Ground-state energy of a 4:1:2 mixture of point ions with Z = 1, 4 and 12 in 2 dimensions

Classical point ions of the species P, Q and R, with charges Z = 1, 4 and 12, fill a plane in the proportions 4:1:2. The pair energy is Z_i Z_j/r. A rigid background of charge density −1 neutralizes them, so a formula unit takes the area 32. Bound E₀, the infimum of the energy per formula unit P₄QR₂ over all periodic arrangements, with any cell.

Bounds are rounded outwards (lower ones down, upper ones up). Gaps and other differences come from the printed bounds.

Write 1/r = ∫ exp(−τr²) dτ/√(πτ). Each Gaussian is nonnegative and so is its transform, so it contributes at least the larger of 0 and ½[32π/τ − 308], from the mean density and ΣZ² = 308, before the background removes the first term. They cross at τ = (8/77)π. Integrating gives Onsager's smearing bound, E₀ ≥ −2 × 308 × √(8/77) ≥ −198.6.

Neutral crystals can coexist as thick slabs, and their energies add. The table gives Ewald energies per particle. It has the pure crystals and the best compounds tried (overall or for this composition), whose free parameters are tuned within a range.
formula | structure type | if unmixed | change | value, at most
P | triangular | – | – | −1.96051
Q | triangular | – | – | −15.68412
R | triangular | – | – | −81.49711
P₂Q | double rows (b/a = 2.63) | −6.53505 | −0.042 | −6.57680
P₂R | centred honeycomb | −28.47271 | −0.22 | −28.69630
P₂R | double rows (b/a = 2) | −28.47271 | −0.22 | −28.69598
Q₂R | double rows (b/a = 2.7) | −37.62178 | −0.15 | −37.77427
P₄Q | squares in squares | −4.70523 | −0.030 | −4.73502
P₄R | squares in squares | −17.86783 | −0.22 | −18.08589
Q₄R | squares in squares | −28.84672 | −0.12 | −28.96707
P₆R | triangles in triangles | −13.32288 | −0.23 | −13.54976
The lowest combination with the right composition is (5/4) P₂R + (1/2) Q₂R + (1/4) P₆R, with E ≤ −187.984. Here P₂R is p6mm with a = 4.021, R at (0, 0), P at (1/3, 2/3). Here Q₂R is c2mm with a = 3.847 and b/a = 2.703, Q at (0, 0.295), R at (0, 0). Here P₆R is p6mm with a = 4.559, R at (0, 0), P at (0.422, 0.844).

More generally, replace each pair energy by a smooth h_ij(r) that is no larger. If the matrix of Fourier transforms ĥ_ij(k) is positive semidefinite, the sum of h over all pairs and self-pairs is a sum of squares over k, so keeping k = 0 alone gives E₀ ≥ [Σ n_i n_j ∫(h_ij − v_ij)/32 − Σ n_i h_ii(0)]/2, where n = 4, 1, 2 and v_ij is the true pair energy. A semidefinite program takes h_ij as a Gaussian-smoothed pair energy plus a polynomial in r² times a Gaussian, and interval arithmetic verifies it. Its dual is the relaxed optimum, a set of neighbour shells (uncertified, and counted only above 0.02 neighbours) that no crystal need have. The table has the nearest shell of the pairs with R. Gaps are relative to the size of the upper bound.
method | R around P | R around Q | R around R | lower bound | gap | seconds (per Gaussian width)
Gaussians | – | – | – | −198.6 | 5.6% | –
degree 3 | 2.42 at 2.48 | 7.39 at 3.23 | 121 at 5.15 | −188.854 | 0.46% | 1.6
degree 7 | 2.92 at 2.41 | 4.02 at 2.98 | 3.04 at 3.83 | −188.238 | 0.14% | 2.7
degree 15 | 2.88 at 2.40 | 4.03 at 2.96 | 2.42 at 3.79 | −188.201 | 0.12% | 4.6
degree 25 | 2.87 at 2.40 | 4.03 at 2.96 | 2.41 at 3.79 | −188.201 | 0.12% | 14
So −188.201 ≤ E₀ ≤ −187.984. For comparison, P₂R has 3 P around P at 2.32, 3 R around P at 2.32 and 6 R around R at 4.02; Q₂R has 2 Q around Q at 2.14, 2 R around Q at 2.87 and 2 R around R at 3.85; P₆R has 2 P around P at 1.21, 2 R around P at 2.36 and 6 R around R at 4.56.

Do the species mix? For one species with Z = 1 at density 1, the same method proves an energy ε of at least −1.9605158 per particle. By scaling, a fully separated state, whatever its crystals, has E ≥ Σ n Z^(3/2) ε ≥ −186.521, and the pure crystals above give E ≤ −186.520. The combination above is lower, so mixing saves between 1.463 and 1.681 per formula unit.